Adsorbed layer on the triangular lattice, with a hard core, V₆, V₇ and V₈

The infinite triangular lattice consists of the integer points (x, y), with metric R² = x² + xy + y². Each site has an occupation n = 0 or 1, and H = Σ V nᵢnⱼ, counting each pair once, with couplings labelled by symmetry class. No two particles may form a pair of class 1, 2, 3, 4 or 5. The particles model adatoms on the fcc hollow sites of a (111) face, ignoring any lower symmetry of the substrate.

class | R² | example | pairs per site
1 | 1 | (0,0) to (1,0) | 3
2 | 3 | (0,0) to (1,1) | 3
3 | 4 | (0,0) to (2,0) | 3
4 | 7 | (0,0) to (2,1) | 6
5 | 9 | (0,0) to (3,0) | 3
6 | 12 | (0,0) to (2,2) | 3
7 | 13 | (0,0) to (3,1) | 6
8 | 16 | (−3,0) to (1,0) | 3

Bound the least energy per site E₀ at each coverage θ from 0 to close packing, for (V₆, V₇, V₈) = (4, 3, 2), (20, 18, 11), (5, 4, 1), (3, 3, −1), (10, 5, 1), (3, 3, 2) and (8, 1, 3).

With spatial averages θ = ⟨n⟩ and P = ⟨nᵢnⱼ⟩, the energy per site is E = 3V₆P₆ + 6V₇P₇ + 3V₈P₈. An inequality that holds in every state of a small cluster can be averaged over all the cluster's symmetry images. That makes it a linear constraint on these moments in any configuration, periodic or not. Below, a, b, c, … are the values on a cluster's sites, in order, and brackets give the classes of their pairs. Coexisting domains of two structures attain the chord between their points (θ, E). Kanamori's method proves a chord to be E₀ by writing E minus the chord as a sum of nonnegative terms.

For (4, 3, 2), E = 12P₆ + 18P₇ + 6P₈. A search of periodic cells suggests these structures, with moments (θ, P₆, P₇, P₈):
I: the empty lattice; (0, 0, 0, 0); E = 0
II: particles only where 2x − 3y ≡ 0 mod 19 (19-site √19×√19 cell); (1/19, 0, 0, 0); E = 0
III: particles only where 2x − 3y ≡ 0 mod 16 (16-site cell); (1/16, 1/48, 0, 0); E = 1/4
IV: particles only where 3x − y ≡ 0 mod 14 (14-site cell); (1/14, 1/42, 1/84, 0); E = 1/2
V: particles only where 3x − y ≡ 0 mod 13 (13-site √13×√13 cell); (1/13, 0, 1/26, 0); E = 9/13
VI: particles only at (0,0), with periods (2,2), (−2,4) (12-site 2√3×2√3 cell); (1/12, 1/12, 0, 0); E = 1

Chord I–II is exact, as E = 12P₆ + 18P₇ + 6P₈ ≥ 0.
On the 19-site cluster a (1,−1), b (2,−1), c (3,−1), d (0,0), e (1,0), f (2,0), g (3,0), k (−1,1), l (0,1), m (1,1), o (2,1), p (3,1), r (−1,2), s (0,2), t (1,2), u (2,2), v (−1,3), w (0,3), β (1,3) [147 pairs excluded; ap, av, bw, ck, cβ, du, gr, kβ, pv in class 6; au, aw, bv, bβ, cr, cw, dp, dβ, gk, gv, ku, pr in 7; aβ, cv, kp in 8], the integer N = a+b+c+d+e+f+g+k+l+m+o+p+r+s+t+u+v+w+β has ⟨N⟩ = 19θ and ⟨N²⟩ = 19θ + 18P₆ + 24P₇ + 6P₈, so (N−1)(N−2) ≥ 0 gives L₁ = 1 − 19θ + 9P₆ + 12P₇ + 3P₈ ≥ 0.
Chord II–III is exact, as E − ((76/3)θ − 4/3) = (4/3)L₁ + 2P₇ + 2P₈ ≥ 0.
On the 18-site cluster a (0,−1), b (1,−1), c (2,−1), d (3,−1), e (−1,0), f (0,0), g (1,0), k (2,0), l (3,0), m (−1,1), o (0,1), p (1,1), r (2,1), s (−1,2), t (0,2), u (1,2), v (−1,3), w (0,3) [132 pairs excluded; ar, bv, cw, dm, eu, ls in 6; al, au, av, bw, cv, de, ds, dw, er, ew, lm, lv in 7; aw, dv, el in 8], N = a+b+c+d+e+f+g+k+l+m+o+p+r+s+t+u+v+w has ⟨N⟩ = 18θ and ⟨N²⟩ = 18θ + 12P₆ + 24P₇ + 6P₈, so (N−1)(N−2) ≥ 0 gives L₂ = 1 − 18θ + 6P₆ + 12P₇ + 3P₈ ≥ 0.
Chord III–IV is exact, as E − (28θ − 3/2) = L₁ + (1/2)L₂ + (3/2)P₈ ≥ 0.
On a (1,−1), b (2,−1), c (3,−1), d (0,0), e (1,0), f (2,0), g (3,0), k (−1,1), l (0,1), m (1,1), o (2,1), p (3,1), r (−1,2), s (0,2), t (1,2), u (2,2), v (0,3) [122 pairs excluded; ap, bv, ck, du, gr in 6; au, av, cr, cv, dp, gk, ku, pr in 7; kp in 8], N = a+b+c+d+e+f+g+k+l+m+o+p+r+s+t+u+v has ⟨N⟩ = 17θ and ⟨N²⟩ = 17θ + 10P₆ + 16P₇ + 2P₈, so (N−1)(N−2) ≥ 0 gives L₃ = 1 − 17θ + 5P₆ + 8P₇ + P₈ ≥ 0.
Chord IV–V is exact, as E − (35θ − 2) = (1/2)L₁ + (3/2)L₃ + 3P₈ ≥ 0.
On a (0,0), b (1,0), c (2,0), d (−1,4) [ab, ac, bc excluded; bd in 6; ad, cd in 7], N = a+b+c−d has ⟨N⟩ = 2θ and ⟨N²⟩ = 4θ − 2P₆ − 4P₇, so N(N−1) ≥ 0 gives L₄ = θ − P₆ − 2P₇ ≥ 0.
Chord V–VI is exact, as E − (48θ − 3) = 3L₃ + 3L₄ + 3P₈ ≥ 0.
On (0,0), (4,0), (0,2) [ac excluded; bc in 6; ab in 8], (a−b+c)(a−b+c−1) ≥ 0 gives L₅ = θ − P₆ − P₈ ≥ 0.
Also 1/12 − θ = (1/12)L₃ + (1/3)L₄ + (1/12)L₅, so VI is close-packed.

So at chemical potential μ the ground state has θ = 1/19 for 0 < μ < 76/3, θ = 1/16 for 76/3 < μ < 28, θ = 1/14 for 28 < μ < 35 and θ = 1/13 for 35 < μ < 48. A linear program at fixed θ also bounds E₀, starting from the range that the one-site moment leaves each term alone (Fréchet's inequalities). The table gives its bound at the θ of II, III, IV, V and VI as larger clusters are admitted, and the worst gap there, relative to |E| = 1 of VI.

θ | 1/19 | 1/16 | 1/14 | 1/13 | 1/12 | gap
each term alone (Fréchet) | 0 | 0 | 0 | 0 | 0 | 100%
plus L on ≤ 3 sites | 0 | 0 | 0 | 0 | 0 | 100%
plus L on ≤ 4 sites | 0 | 0 | 0 | 0 | 0 | 100%
plus L on ≤ 17 sites | 0 | 9/64 | 27/56 | 9/13 | 1 | 11%
plus L on ≤ 18 sites | 0 | 3/16 | 27/56 | 9/13 | 1 | 6.3%
plus L on ≤ 19 sites | 0 | 1/4 | 1/2 | 9/13 | 1 | 0

For (20, 18, 11), E = 60P₆ + 108P₇ + 33P₈. The candidates are:
I: θ = 0, E = 0
II: θ = 1/19, E = 0
III: θ = 1/16, E = 5/4
IV: θ = 1/14, E = 19/7
VI: θ = 1/12, E = 5

Chord I–II is exact, as E = 60P₆ + 108P₇ + 33P₈ ≥ 0.
Chord II–III is exact, as E − ((380/3)θ − 20/3) = (20/3)L₁ + 28P₇ + 13P₈ ≥ 0.
Chord III–IV is exact, as E − (164θ − 9) = 2L₁ + 7L₂ + 6P₈ ≥ 0.
Chord IV–VI is exact, as E − (192θ − 11) = 5L₂ + 6L₃ + 12P₈ ≥ 0.
So θ = 1/19 for 0 < μ < 380/3, θ = 1/16 for 380/3 < μ < 164 and θ = 1/14 for 164 < μ < 192. At θ = 1/12 the linear program's bound, with Fréchet's inequalities always kept, drops from 5 to 14/3 without L₃. No other single L matters there.

For (5, 4, 1), E = 15P₆ + 24P₇ + 3P₈. The candidates are:
I: θ = 0, E = 0
II: θ = 1/19, E = 0
VII: particles only at (0,0), with periods (4,0), (0,4) (16-site 4×4 cell); (1/16, 0, 0, 1/16); E = 3/16
VI: θ = 1/12, E = 5/4

Chord I–II is exact, as E = 15P₆ + 24P₇ + 3P₈ ≥ 0.
Chord II–VII is exact, as E − (19θ − 1) = L₁ + 6P₆ + 12P₇ ≥ 0.
Chord VII–VI is exact, as E − (51θ − 3) = 3L₃ ≥ 0.
So θ = 1/19 for 0 < μ < 19 and θ = 1/16 for 19 < μ < 51. At θ = 1/12 the linear program's bound drops from 5/4 to 11/12 without L₃. No other single L matters there.

For (3, 3, −1), E = 9P₆ + 18P₇ − 3P₈. The candidates are:
I: θ = 0, E = 0
VII: θ = 1/16, E = −3/16
VI: θ = 1/12, E = 3/4

Chord I–VII is exact, as E + 3θ = 3L₅ + 12P₆ + 18P₇ ≥ 0.
On a (1,−1), b (2,−1), c (3,−1), d (0,0), e (1,0), f (2,0), g (3,0), k (−1,1), l (0,1), m (1,1), o (2,1), p (−1,2), r (0,2), s (1,2), t (2,2), u (0,3) [110 pairs excluded; bu, ck, dt, gp in 6; at, au, cp, cu, gk, kt in 7], N = a+b+c+d+e+f+g+k+l+m+o+p+r+s+t+u has ⟨N⟩ = 16θ and ⟨N²⟩ = 16θ + 8P₆ + 12P₇, so (N−1)(N−2) ≥ 0 gives L₆ = 1 − 16θ + 4P₆ + 6P₇ ≥ 0.
Chord VII–VI is exact, as E − (45θ − 3) = 3L₅ + 3L₆ ≥ 0.
So θ = 1/16 for −3 < μ < 45. At θ = 1/12 the linear program's bound drops from 3/4 to 1/2 without L₅ and 1/2 without L₆. No other single L matters there.

For (10, 5, 1), E = 30P₆ + 30P₇ + 3P₈. The candidates are:
I: θ = 0, E = 0
II: θ = 1/19, E = 0
VII: θ = 1/16, E = 3/16
V: θ = 1/13, E = 15/13
VI: θ = 1/12, E = 5/2

Chord I–II is exact, as E = 30P₆ + 30P₇ + 3P₈ ≥ 0.
Chord II–VII is exact, as E − (19θ − 1) = L₁ + 21P₆ + 18P₇ ≥ 0.
Chord VII–V is exact, as E − (67θ − 4) = L₁ + 3L₆ + 9P₆ ≥ 0.
Chord V–VI is exact, as E − (210θ − 15) = 30L₄ + 15L₆ + 3P₈ ≥ 0.
So θ = 1/19 for 0 < μ < 19, θ = 1/16 for 19 < μ < 67 and θ = 1/13 for 67 < μ < 210. At θ = 1/12 the linear program's bound drops from 5/2 to 5/3 without L₄ and 3/2 without L₆. No other single L matters there.

For (3, 3, 2), E = 9P₆ + 18P₇ + 6P₈. The candidates are:
I: θ = 0, E = 0
II: θ = 1/19, E = 0
III: θ = 1/16, E = 3/16
VI: θ = 1/12, E = 3/4

Chord I–II is exact, as E = 9P₆ + 18P₇ + 6P₈ ≥ 0.
Chord II–III is exact, as E − (19θ − 1) = L₁ + 6P₇ + 3P₈ ≥ 0.
Chord III–VI is exact, as E − (27θ − 3/2) = (3/2)L₂ + (3/2)P₈ ≥ 0.
So θ = 1/19 for 0 < μ < 19 and θ = 1/16 for 19 < μ < 27.

For (8, 1, 3), E = 24P₆ + 6P₇ + 9P₈. The candidates are:
I: θ = 0, E = 0
II: θ = 1/19, E = 0
V: θ = 1/13, E = 3/13
VI: θ = 1/12, E = 2

Chord I–II is exact, as E = 24P₆ + 6P₇ + 9P₈ ≥ 0.
Chord II–V is exact, as E − ((19/2)θ − 1/2) = (1/2)L₁ + (39/2)P₆ + (15/2)P₈ ≥ 0.
Chord V–VI is exact, as E − (276θ − 21) = 60L₄ + 21L₆ + 9P₈ ≥ 0.
So θ = 1/19 for 0 < μ < 19/2 and θ = 1/13 for 19/2 < μ < 276. At θ = 1/12 the linear program's bound drops from 2 to 1/3 without L₄ and 1 without L₆. No other single L matters there.

The searches whose results were kept took 0.2 s, with candidate clusters and inequalities already listed.